Where Temple's bound loses for ¹Σ⁺ and ³Σ⁺ in LiH₆⁷⁺ (line, R = 1.5 bohr)

Two electrons move in the continuum around fixed nuclei: H(1), Li, H(2), H(3), H(4), H(5) and H(6) lie on a line in that order, with spacing R, where R = 1.5. In atomic units Ĥ = h₁ + h₂ + 1/r₁₂, with h = −∇²/2 − 1/r_H(1) − 3/r_Li − 1/r_H(2) − 1/r_H(3) − 1/r_H(4) − 1/r_H(5) − 1/r_H(6). Energies omit the nuclear repulsion, 4·1/1.5 + 2·3/1.5 + 4·1/3 + 3/3 + 3·1/4.5 + 3/4.5 + 2·1/6 + 3/6 + 1/7.5 + 3/7.5 + 1/9 ≈ 11.811. The point group is C∞v, of whose rotations about the z axis only multiples of 45° are used to sort the states. In each of the sectors ¹Σ⁺ (totally symmetric) and ³Σ⁺, the levels are E₀ ≤ E₁ ≤ …, with each multiplet counted once. How is a trial function's residual spread over kinetic energy, and what does weighting it gain?

Bounds are rounded outwards (lower ones and ρ down, upper ones up), and gaps and percentages come from the printed numbers. Gaps, w and w·m are rounded up, and shares of ‖r‖² down.

Certified lower bounds on the levels of h include −6.696 (1σ), −3.902 (2σ), −3.390 (3σ) and −3.192 (4σ). Their sums bound the levels of Ĥ, as the repulsion is positive. Bazley's projection, 1/r₁₂ ≥ (Q r₁₂ Q)⁻¹ with Q spanned by the pairs of 22 orbitals, restores part of it:

sector | some low configurations without repulsion | Bazley's E₀ ≥ | Bazley's E₁ ≥
¹Σ⁺ | (1σ)² −13.392, 1σ 2σ −10.598, 1σ 3σ −10.086 | −11.837 | −10.041
³Σ⁺ | 1σ 2σ −10.598, 1σ 3σ −10.086, 1σ 4σ −9.888 | −10.071 | −9.724

For a normalized ψ of K symmetrized correlated Gaussians, λ = ⟨Ĥ⟩ is an upper bound and r = (Ĥ − λ)ψ is the residual. If λ < ρ ≤ E₁, then (Ĥ − E₀)(Ĥ − ρ) ≥ 0, which gives Temple's E₀ ≥ λ − ‖r‖²/(ρ − λ). Even with half its kinetic energy, h is certified to stay above −15.1. So with T the electrons' kinetic energy and any s > 0, Ĥ + c ≥ (T + s)/2 for c = 30.2 + s/2. Dividing the product by Ĥ + c discounts the residual's short wavelengths, and gives the weighted bound E₀ ≥ λ − μ(ρ + c)/(ρ − λ) for a certified μ ≥ 2⟨r|(T + s)⁻¹|r⟩. Both norms are rounded up far enough to cover the rounding of λ.

Both norms come from m(t) = ⟨r|exp(−tT)|r⟩, in which kinetic energies above about 1/t are damped: ‖r‖² = m(0), and μ must be at least 2∫exp(−st)m(t)dt over t > 0. That integrand is convex, so trapezoids overestimate it, and any μ ≥ Σ w·m will do. The weight w is exp(−st) times the lengths of the intervals beside t, with 2/s for the unbounded one. Each sector's first table has m for several bases, and that sum for the largest, all rounded up. Its second compares some smaller bases' gaps with their error, estimated by the height δ of their λ above the best one.

¹Σ⁺ has ρ = −10.041, s = 10 and c = 35.2:

t | m, K = 16 | m, K = 64 | m, K = 256 | w | w·m
0 | 7.82 | 1.25 | 0.308 | 2.00×10⁻⁷ | 6.16×10⁻⁸
2×10⁻⁷ | not computed | not computed | 0.0402 | 1.00×10⁻⁶ | 4.02×10⁻⁸
1×10⁻⁶ | not computed | not computed | 0.00823 | 4.80×10⁻⁶ | 3.96×10⁻⁸
5×10⁻⁶ | not computed | 0.199 | 0.00241 | 1.90×10⁻⁵ | 4.58×10⁻⁸
2×10⁻⁵ | not computed | 0.101 | 0.000857 | 9.50×10⁻⁵ | 8.15×10⁻⁸
0.0001 | 1.55 | 0.0359 | 0.000262 | 0.000480 | 1.26×10⁻⁷
0.0005 | 0.465 | 0.0102 | 9.05×10⁻⁵ | 0.00190 | 1.72×10⁻⁷
0.002 | 0.185 | 0.00317 | 3.12×10⁻⁵ | 0.00932 | 2.91×10⁻⁷
0.01 | 0.0580 | 0.000765 | 7.13×10⁻⁶ | 0.0435 | 3.11×10⁻⁷
0.05 | 0.0119 | 0.000148 | 1.05×10⁻⁶ | 0.116 | 1.22×10⁻⁷
0.2 | 0.00179 | 2.25×10⁻⁵ | 1.08×10⁻⁷ | 0.0474 | 5.12×10⁻⁹

The sum is at most 1.30×10⁻⁶. With μ = 1.30×10⁻⁶ and λ = −11.6771428 the gap is 1.30×10⁻⁶·25.159/1.6361428 ≤ 0.0000200, against Temple's 0.308/1.6361428 ≤ 0.189. So E₀ ∈ [−11.6771628, −11.6771428].

K | λ | δ | ‖r‖² | μ | Temple gap/δ | weighted gap/δ
1 | −10.886 | 0.791 | 40.5 | 1.18 | 61 | 44
2 | −11.468 | 0.209 | 36.0 | 0.368 | 121 | 31
4 | −11.612 | 0.0651 | 23.0 | 0.107 | 225 | 26
8 | −11.659 | 0.0181 | 13.1 | 0.0295 | 447 | 25

³Σ⁺ has ρ = −9.724, s = 10 and c = 35.2:

t | m, K = 16 | m, K = 64 | m, K = 256 | w | w·m
0 | 8.31 | 2.61 | 0.528 | 5.00×10⁻⁶ | 2.64×10⁻⁶
5×10⁻⁶ | not computed | not computed | 0.0526 | 2.00×10⁻⁵ | 1.06×10⁻⁶
2×10⁻⁵ | not computed | not computed | 0.0225 | 9.50×10⁻⁵ | 2.14×10⁻⁶
0.0001 | not computed | 0.306 | 0.00656 | 0.000480 | 3.15×10⁻⁶
0.0005 | 1.43 | 0.121 | 0.00191 | 0.00190 | 3.63×10⁻⁶
0.002 | 0.683 | 0.0455 | 0.000613 | 0.00932 | 5.72×10⁻⁶
0.01 | 0.258 | 0.0128 | 0.000151 | 0.0435 | 6.57×10⁻⁶
0.05 | 0.0587 | 0.00283 | 2.68×10⁻⁵ | 0.116 | 3.11×10⁻⁶
0.2 | 0.0130 | 0.000507 | 3.06×10⁻⁶ | 0.0474 | 1.46×10⁻⁷

The sum is at most 2.82×10⁻⁵. With μ = 2.82×10⁻⁵ and λ = −10.06073 the gap is 2.82×10⁻⁵·25.476/0.33673 ≤ 0.00214, against Temple's 0.528/0.33673 ≤ 1.57. So E₀ ∈ [−10.06287, −10.06073].

K | λ | δ | ‖r‖² | μ | Temple gap/δ | weighted gap/δ
2 | −9.737 | 0.324 | 24.3 | 0.333 | 5769 | 2014
4 | −9.897 | 0.164 | 17.0 | 0.140 | 599 | 126
8 | −9.994 | 0.0667 | 13.6 | 0.0747 | 755 | 106
16 | −10.037 | 0.0237 | 8.31 | 0.0319 | 1120 | 110

At most 2.72 m(t) of ‖r‖² can lie at kinetic energies T < 1/t, so the rest lies higher. That share is shown for the largest basis, using a lower bound on its ‖r‖². The table also gives the factors by which the error and the two norms fall as K grows, and the enclosure's width relative to the ionization energy (the ion's ground energy, from a separate trial function, less this level's upper bound: −6.694 + 11.677 = 4.983 for ¹Σ⁺, −6.694 + 10.060 = 3.366 for ³Σ⁺).

sector | share of ‖r‖² | K | δ falls by | μ by | ‖r‖² by | width | seconds for the largest basis
¹Σ⁺ | 1 − 2.72·0.00823/0.307 ≥ 92% at T > 1000000 | 2 → 8 | 12 | 12 | 2.7 | 0.00040% | 84
³Σ⁺ | 1 − 2.72·0.0526/0.527 ≥ 72% at T > 200000 | 4 → 16 | 6.9 | 4.4 | 2.0 | 0.064% | 65